Two electrons in a box with two barriers, in one dimension

Two electrons (ħ = m = 1) move in the continuum between hard walls at x = ±3, in the potential v(x) = 0.5χ[−1.5, −0.5] + 4χ[0.5, 1.5], where χ is 1 on its interval and 0 elsewhere. They have the softened Coulomb repulsion w(r) = 1/√(r² + 1). E is the lowest singlet, and E′ the lowest triplet.

Bounds, including those on w, one-electron levels and Onsager's cost, are rounded outwards (lower ones down, upper ones up). Tabulated gaps and the percentage recovered come from the printed numbers.

The lowest one-electron levels are:
orbital | free wavenumber | energy to first order in v | certified at least
1 | (1/6)π | 0.137 + 1.108 | 0.557
2 | (1/3)π | 0.548 + 1.060 | 1.318
3 | (1/2)π | 1.234 + 0.273 | 1.443
4 | (2/3)π | 2.193 + 0.905 | 3.064
Dropping w gives E ≥ 2 × 0.557 = 1.114, and w ≥ w(6) ≥ 0.164 raises that to 1.278.

Onsager: w is positive definite, so the two electrons with countercharges 0.8 and 0.9 at −1.75 and −0.5 have energy ≥ 0, self-terms included. In place of their repulsion, v gains 0.8w(|x + 1.75|) + 0.9w(|x + 0.5|), at a cost of ½(2 + 0.8² + 0.9²)w(0) + 0.72w(1.25) ≤ 2.175. The new levels give E ≥ 2 × 1.867 − 2.175 = 1.559, recovering 60% of w's effect (about 0.746).

A preliminary trial state gives E ≤ 1.86. Bazley's inequality w ≥ P[P(w + c)⁻¹P]⁻¹P − c holds for any projection P and shift c > 0. If P keeps the orbital products with energy under the cutoff 1.86 + c, all others stay at or above 1.86, and a finite matrix gives the bound. For the orbitals (1,1) alone, ⟨w⟩ ≈ 0.765 would become 1/0.6950 − 0.7 ≈ 0.739 at c = 0.7. The cutoff 2.56 keeps (1,1), (1,2) and (1,3), where 1/(w + 0.7) ≈ [[0.695, −0.015, −0.010], [−0.015, 0.767, 0.157], [−0.010, 0.157, 0.866]]. From unrounded entries and orbital energies, H becomes [[1.855, 0.026, 0.011], [0.026, 2.531, −0.245], [0.011, −0.245, 2.501]], which gives 1.853. The final trial state's main configurations in the first eight orbitals have these uncertified weights.
orbitals | energy | in that matrix's lowest state | in the final trial state
(1,1) | 2 × 0.557 = 1.114 | 0.9959 | 0.9841
(2,2) | 2 × 1.318 = 2.636 | left out | 0.0052
(2,3) | 1.318 + 1.443 = 2.761 | left out | 0.0035
(1,2) | 0.557 + 1.318 = 1.875 | 0.0027 | 0.0029
(1,4) | 0.557 + 3.064 = 3.621 | left out | 0.0018
(1,3) | 0.557 + 1.443 = 2.000 | 0.0014 | 0.0016
(3,3) | 2 × 1.443 = 2.886 | left out | 0.0007
all others | – | under 0.0005 | 0.0002

Rayleigh–Ritz gives upper bounds, and gaps are relative to w's effect, 0.746.
c | cutoff | states | lower | upper | gap | time
0.7 | 2.56 | 3 | 1.853 | 1.879 | 3.5% | 20 ms
3 | 4.86 | 9 | 1.85932 | 1.86012 | 0.11% | 30 ms
10 | 11.86 | 28 | 1.859558 | 1.859630 | 0.0097% | 40 ms
30 | 31.86 | 84 | 1.859561 | 1.859625 | 0.0086% | 50 ms
So 1.859561 ≤ E ≤ 1.859625. Even without w, the enclosures of the orbital energies would leave a gap of 5.2×10⁻⁵. The trial state has ⟨w⟩ ≈ 0.720 and largest natural occupations 1.981, 0.019, under 0.001, under 0.001.

The same method encloses the other state.
state | bound without w | main orbitals and weight | lower | upper | minus E
lowest triplet | 1.875 | (1,2), 63% | 2.25533 | 2.25550 | [0.395705, 0.395939]

Other repulsions give:
w | E | E′ − E
0.1/√(r² + 1) | [1.19167, 1.19174] | [0.73110, 0.73132]
0.25/√(r² + 1) | [1.30542, 1.30548] | [0.68200, 0.68222]
0.5/√(r² + 1) | [1.49296, 1.49303] | [0.59131, 0.59154]
1.5/√(r² + 1) | [2.21130, 2.21139] | [0.20260, 0.20285]